Ground-state bootstrap of a Kerr oscillator and one linear mode with one-photon driving

Bosonic modes a and b have, with no cut-off on the number of quanta,
  H = a†²a² − a†a + b†b − 0.5(b† + b) + 0.25(a†b†a + a†ab).
Bound its lowest eigenvalue E₀ on both sides.

Bounds, including derived ones, are rounded outwards (lower ones down, upper ones up). Widths and growth factors come from the printed numbers.

H conserves a†a. Means are taken in a ground state, averaged over all phase rotations that fix H and complex conjugation, so they are real. The equations of motion are
  [a, H] = 2a†a² + 0.25b†a + 0.25ab − a
  [b, H] = 0.25a†a + b − 0.5
Stationarity, ⟨[O, H]⟩ = 0, gives
  O = b: 0.25⟨a†a⟩ + ⟨b⟩ − 0.5 = 0
  O = b²: 0.5⟨a†ab⟩ + 2⟨b²⟩ − ⟨b⟩ = 0
  O = a†ab: 0.25⟨a†²a²⟩ + ⟨a†ab⟩ − 0.25⟨a†a⟩ = 0
No operator lowers the ground energy, so ⟨O†[H, O]⟩ ≥ 0:
  O = a: −2⟨a†²a²⟩ − 0.5⟨a†ab⟩ + ⟨a†a⟩ ≥ 0
  O = a†: 2⟨a†²a²⟩ + 0.5⟨a†ab⟩ + 3⟨a†a⟩ + 0.5⟨b⟩ − 1 ≥ 0
  O = b: −0.25⟨a†ab⟩ − ⟨b†b⟩ + 0.5⟨b⟩ ≥ 0
  O = b†: 0.25⟨a†ab⟩ + ⟨b†b⟩ − 0.5⟨b⟩ + 1 ≥ 0
  O = a†b: 2⟨a†²b†a²b⟩ − 0.25⟨a†²a²b⟩ + 0.5⟨a†b†ab²⟩ + 2⟨a†b†ab⟩ + 0.5⟨b†b²⟩ − 2⟨b†b⟩ + 0.5⟨b⟩ ≥ 0

For a short certificate, H equals −1.08 + v†Gv, where the positive pivots of G's Gaussian elimination show that it is a sum of squares:
  v = (b, a†a, 1), G = [1, 0.25, −0.5; 0.25, 1, −1; −0.5, −1, 1.08], pivots ≈ 1.0, 0.94, 0.013
So E₀ ≥ −1.08. The best sum of squares already meets the upper bound, to 10⁻⁷ of the scale below.

By themselves, squares O†O with O above weight 2 add nothing, since their leading terms can't cancel. They count in the rows that impose both ⟨O†O⟩ ≥ 0 and ⟨O†[H, O]⟩ ≥ 0. The weights are 1 for a and 2 for b. The table has the least and greatest ⟨H⟩ that the constraints allow, for all O up to a weight, from exactly checked semidefinite duals. The width between them is relative to 0.662, the best upper bound's gain over the best coherent state, whose energy is about −0.4.

constraints | free moments | lower | upper | width | seconds
squares only | 6 | −1.062500001 | none | — | 0.03
both, weight 2 | 4 | −1.062500001 | −0.322 | 1.1 | 0.06
both, weight 3 | 11 | −1.062500001 | −0.799 | 0.40 | 0.6
both, weight 4 | 12 | −1.062500001 | −1.062499999 | 3.0×10⁻⁹ | 0.2

A trial state with 30 oscillator states a mode gives E₀ ≤ −1.062499999. With constraints left out at weight 3, and a looser tolerance that alone can cost up to 7×10⁻⁹, each bound's distance from the opposite end of the best interval, [−1.062500001, −1.062499999], grows by the factor in brackets:

restriction | lower | upper
O above weight 2 only annihilates | −1.062500001 (×1.0) | −0.322 (×2.8)
O above weight 2 has at most one creation operator | −1.062500001 (×1.0) | −0.322 (×2.8)
no O above weight 2 mixes modes | −1.062500001 (×1.0) | −0.322 (×2.8)
⟨O†[H, O]⟩ ≥ 0 only to weight 2, stationarity kept | −1.062500002 (×1.5) | −0.322 (×2.8)
⟨O†O⟩ only to weight 2 | −1.062500001 (×1.0) | −0.799 (×1.0)

With ⟨H⟩ at most the trial state's energy, the constraints bound other means, beside uncertified values.

mean of | certified at weight 3 | an optimum with squares only
a†a | [0.99999, 1.00001] | 1.00
b†b | [0.06249, 0.06251] | 0.062
a†²a² | [−0.00001, 0.00001] | 0 within 10⁻⁴

The best coherent state, rounded to a = 0.6 and b = 0.4, gives E₀ ≤ −0.398. On the Fock states |1, 0⟩, |1, 1⟩, |1, 2⟩,
  H = [−1, −0.25, 0; −0.25, 0, −0.25√2; 0, −0.25√2, 1],
and the vector (1, 0.25, 0.04) gives E₀ ≤ −1.06237. The ratio ⟨a†²a²⟩/⟨a†a⟩² is in [0, 0.0001], so the number distribution is narrower than Poisson's.